A four-state model of the spin population of Si in BeSi⁺, bounded by hand

BeSi⁺ has a bond of 2.29 Å, with z pointing from Be to Si. Take the Coulomb Hamiltonian Ĥ of 5 electrons (12 more are frozen) in 8 orbitals: 5σ² 6σ² 2π¹ of Hartree–Fock (ROHF) in cc-pVTZ, and the 5 virtual combinations closest to the ANO-RCC-MB space. A is the spin population of Si, n↑ − n↓ on that atom for the largest S_z. Atomic orbitals are the valence ANO-RCC-MB functions, projected on the active orbitals and Löwdin-orthogonalized.

Keep only the ROHF determinant Φ and the normalized parts 6σ² → 7σ² of ĤΦ, 2π → 3π of AΦ and 5σ 6σ → 2π 3π of ĤΦ. In that order, rounding defines a finite model. With rows separated by semicolons, the energy above Φ's, in 0.01 Eh, is
H = [0, 6, 0, 7; 6, 35, 0, 0; 0, 0, 18, −1; 7, 0, −1, 69],
and A = 0.8638 + 0.01B, with
B = [0, 0, 34, 0; 0, 0, 0, 0; 34, 0, −73, 0; 0, 0, 0, −14].
Enclose ⟨B⟩ in the lowest eigenvector ψ of H, whose eigenvalue is E₀. Bounds are rounded outwards.

The bounds on s² and 2sΔ, and the second proof's energy U, are rounded up before they are used. Widths and the percentage come from the printed numbers.

Without its first row and column, H has Gershgorin discs that start at 35, 18 − 1 = 17 and 69 − 1 = 68. By interlacing, its second eigenvalue is at least β = 17. The discs of B give −107 ≤ B ≤ 34. A trial vector with mean energy U and variance σ² is within an angle of ψ whose sine s obeys s² ≤ σ²/(σ² + (β − U)²). If B has mean b and variance Δ² in it, splitting ψ along and across it gives b − 2sΔ − s²(b + 107) ≤ ⟨B⟩ ≤ b + 2sΔ + s²(34 − b).

Φ itself has U = b = 0, σ² = 6² + 7² = 85 and Δ² = 34² = 1156. So s² ≤ 85/(85 + 17²) ≈ 0.228, 2sΔ ≤ 32.5, and ⟨B⟩ lies in [−57, 41].

First-order perturbation theory gives (1, −6/35, 0/18, −7/69), and 20 times that rounds to v = (20, −3, 0, −2). Then v·v = 413, Hv = (−32, 15, 2, 2) and Bv = (0, 0, 680, 28), so U = −689/413 ≈ −1.668281, σ² = 1257/413 − U² ≈ 0.26042, b = −56/413 ≈ −0.136 and Δ² = 463184/413 − b² ≈ 1121. So s² ≤ 0.26042/(0.26042 + 18.668²) ≈ 0.000747, 2sΔ ≤ 1.84, and ⟨B⟩ lies in [−2.1, 1.8].

Correcting each entry but the first by its residual over H_ii − U gives (20, −3 − 10/36.7, −2/19.7, −2 + 1.3/70.7), and 5 times that rounds to v = (100, −16, −1, −10). Then v·v = 10357, Hv = (−166, 40, −8, 11) and Bv = (−34, 0, 3473, 140), so U = −17342/10357 ≈ −1.6744231, σ² = 29341/10357 − U² ≈ 0.029271, b = −8273/10357 ≈ −0.799 and Δ² = 12082485/10357 − b² ≈ 1166. So s² ≤ 0.029271/(0.029271 + 18.674²) ≈ 8.40×10⁻⁵, 2sΔ ≤ 0.626, and ⟨B⟩ lies in [−1.5, −0.1].

A second proof needs no gap. If H + λB − L is positive, its mean in ψ gives λ⟨B⟩ ≥ L − E₀ ≥ L − U, with U = −1.6744 from the last v. Each L is just under the lowest eigenvalue of H + λB, found numerically, at the best of 12 round λ of each sign. For λ = 0.005 and L = −1.6793 that matrix is [1.6793, 6, 0.17, 7; 6, 36.6793, 0, 0; 0.17, 0, 19.3143, −1; 7, 0, −1, 70.6093]. Eliminating from the last row up, exactly but shown rounded, leaves [0.98534, 6, 0.26914; 6, 36.6793, 0; 0.26914, 0, 19.30014], then [0.98159, 6; 6, 36.6793], and finally 0.98159 − 6²/36.6793 ≈ 0.0001. All pivots are positive, so ⟨B⟩ ≥ (−1.6793 + 1.6744)/0.005 = −0.98.

For λ = −0.005 and L = −1.6746 that matrix is [1.6746, 6, −0.17, 7; 6, 36.6746, 0, 0; −0.17, 0, 20.0396, −1; 7, 0, −1, 70.7446]. Eliminating from the last row up, exactly but shown rounded, leaves [0.98197, 6, −0.07105; 6, 36.6746, 0; −0.07105, 0, 20.02546], then [0.98172, 6; 6, 36.6746], and finally 0.98172 − 6²/36.6746 ≈ 0.0001. All pivots are positive, so ⟨B⟩ ≤ (−1.6746 + 1.6744)/(−0.005) = 0.04.

The second proof's interval is 1.4 times narrower than the first proof's best. Together they put ⟨B⟩ in [−0.98, −0.1], and this model's ⟨A⟩ in [0.854, 0.8628]. Diagonalization (uncertified) gives E₀ = −1.6754, a second eigenvalue of 18.0 against β = 17, and ⟨B⟩ = −0.465, of whose size the width is 189%. With all ²B₁ states of these orbitals, ⟨A⟩ would be 0.872; the bounds cover neither the truncation nor the rounding.